⁶⁶As in the p3/2–f5/2–p1/2 shell model with a Gaussian force, spin 1

⁶⁶As is modelled as five protons and five neutrons outside an inert ⁵⁶Ni core, in the finite basis of the orbits 1p3/2, 0f5/2 and 1p1/2 at ε = 0, 0.8 and 1.1 MeV. They interact only through the force v exp(−r₁₂²/(0.8 b)²), for oscillator orbitals of length b, with v = −48, −32, −8 and 20 MeV in triplet-even, singlet-even, triplet-odd and singlet-odd states. Bound E, the lowest of the 7,081 levels with spin I = 1.

Bounds are rounded outwards (lower ones down, upper ones up). Gaps come from the printed numbers, and each set of other percentages is rounded to sum to 100%, counting any unlisted rest.

Diagonal elements of the interaction V, in MeV:
p3/2–p3/2, J = 0…3: −1.30, −0.96, −0.47, −1.66
p3/2–f5/2, J = 1…4: −2.04, −0.92, −0.59, −0.82 (T = 0) and −0.20, −0.24, −0.12, −0.58 (T = 1)
p3/2–p1/2, J = 1, 2: −1.90, −1.66 (T = 0) and −0.15, −0.79 (T = 1)
f5/2–f5/2, J = 0…5: −1.33, −0.84, −0.48, −0.67, −0.23, −1.60
f5/2–p1/2, J = 2, 3: −0.42, −1.31 (T = 0) and −0.53, −0.14 (T = 1)
p1/2–p1/2, J = 0, 1: −0.73, −1.25
Between J = 0 pairs in p3/2, f5/2, p1/2, V ≈ [−1.30, −0.46, −0.82; −0.46, −1.33, −0.36; −0.82, −0.36, −0.73].

Average over all determinants of protons (p3/2)⁴ (f5/2)¹, neutrons (p3/2)⁴ (f5/2)¹. Pair counts times means of the unrounded V, isospin 0 then 1, are 10·(−1.4502) + 18·(−0.6062) for p3/2–p3/2, 4·(−0.9236) + 12·(−0.3283) for p3/2–f5/2 and (7/12)·(−1.1795) + (5/12)·(−0.3892) for f5/2–f5/2. With Σε = 1.6, this centroid, taken without regard to spin, is −32.30.

H is the sum over 45 pairs of V + (ε₁ + ε₂)/9, whose lowest eigenvalues, with their (J, T), are at least −2.883 (1, 0), −2.539 (1, 0), −2.142 (0, 1) and −1.815 (2, 0). So E ≥ 45·(−2.883) ≥ −129.74. By Yang's bound one pair state holds at most 10·16/(2·24) = 10/3 pairs, so filling the multiplets gives E ≥ 10·(−2.883) + 10·(−2.539) + 10·(−2.142) + 15·(−1.815) ≥ −102.87.

Minimizing ⟨H⟩ over two-body density matrices that obey necessary conditions gives a lower bound. Coupled to good angular momentum, the matrix has 63 entries, with ⟨I²⟩ = 2 (which fixes the spin only on average). D, Q and G require ⟨O†O⟩ ≥ 0 for O = aa, a†a† and a†a, and T1 and T2 require ⟨O†O + OO†⟩ ≥ 0 for a†a†a† and a†a†a, in blocks labelled by the rank and isospin of O. Where a row's optimum clearly violates a block not yet imposed, one is named.
conditions | blocks, largest size | E ≥ | gap | violated eigenvalue | time
D | 10, 5 | −116.14 | 1188% | G(0, 1): −5.2 | 30 ms
DQ | 20, 5 | −112.54 | 1133% | G(0, 1): −3.7 | 40 ms
DG | 22, 8 | −42.40 | 55% | T2(3/2, 1/2): −0.19 | 70 ms
DQG | 32, 8 | −42.40 | 55% | T2(3/2, 1/2): −0.19 | 70 ms
+T1 | 45, 22 | −41.91 | 48% | T2(3/2, 1/2): −0.10 | 0.2 s
+T2 | 60, 66 | −40.85 | 31% | – | 0.9 s
From above, diagonalization (67,251 states, 5 s) gives −38.81. So −40.85 ≤ E ≤ −38.81 MeV, with the lower bound from the +T2 row, whose own certificate isn't printed. Gaps to that upper bound are shares of 6.51 MeV, the trial state's gain below the centroid.

In the trial state, the DQG certificate's squares make up its gap of 3.59 MeV (G 94%, D 6%). Of its 12 G blocks, these matter most. Listed, from unrounded values, are the lowest eigenvalue at the DQ optimum, the MeV lost if the block is dropped, its squares' value in the trial state, and the main transitions in its leading square.
block | eigenvalue | loss | value | transitions
(0, 1) | −3.70 | 14 | 0.02 | 53% f5/2→f5/2, 31% p3/2→p3/2, 16% p1/2→p1/2
(1, 1) | −3.14 | 4.8 | 1.89 | 29% f5/2→f5/2, 26% p3/2→p3/2, 20% p1/2→p3/2
(1, 0) | −3.05 | 1.7 | 0.57 | 35% p3/2→p3/2, 30% p1/2→p3/2, 18% f5/2→f5/2
(2, 1) | −3.34 | 1.2 | 0.17 | 32% f5/2→p1/2, 29% p1/2→p3/2, 17% f5/2→p3/2
(2, 0) | −1.98 | 0.90 | 0.27 | 38% f5/2→p1/2, 36% f5/2→p3/2, 10% f5/2→f5/2
(3, 0) | −0.83 | 0.46 | 0.20 | 69% f5/2→f5/2, 26% f5/2→p1/2
(4, 0) | 0.02 | 0.090 | 0.18 | 84% f5/2→p3/2, 16% p3/2→f5/2
(3, 1) | −2.45 | 0.018 | 0.08 | 45% f5/2→f5/2, 41% f5/2→p1/2, 7% p1/2→f5/2

The orbits' occupations (uncertified), and the number of pairs in the fullest J = 0 isotriplet:
optimum | p3/2 | f5/2 | p1/2 | pairs
DQ | 4.00 | 4.00 | 2.00 | <0.001
DQG | 5.45 | 2.24 | 2.32 | 2.73
+T1 | 5.83 | 1.92 | 2.25 | 3.00
+T2 | 6.40 | 1.07 | 2.53 | 2.81
diagonalization | 7.32 | 0.18 | 2.50 | 2.52

With ⟨H⟩ ≤ −38.8 (just above the upper bound) added, the last rung proves that the lowest state has, on average, 4.18 to 7.92 nucleons in p3/2, 0.03 to 3.89 in f5/2 and 0.70 to 3.76 in p1/2. So p3/2 holds at least 0.08 fewer than the 8 of simple filling.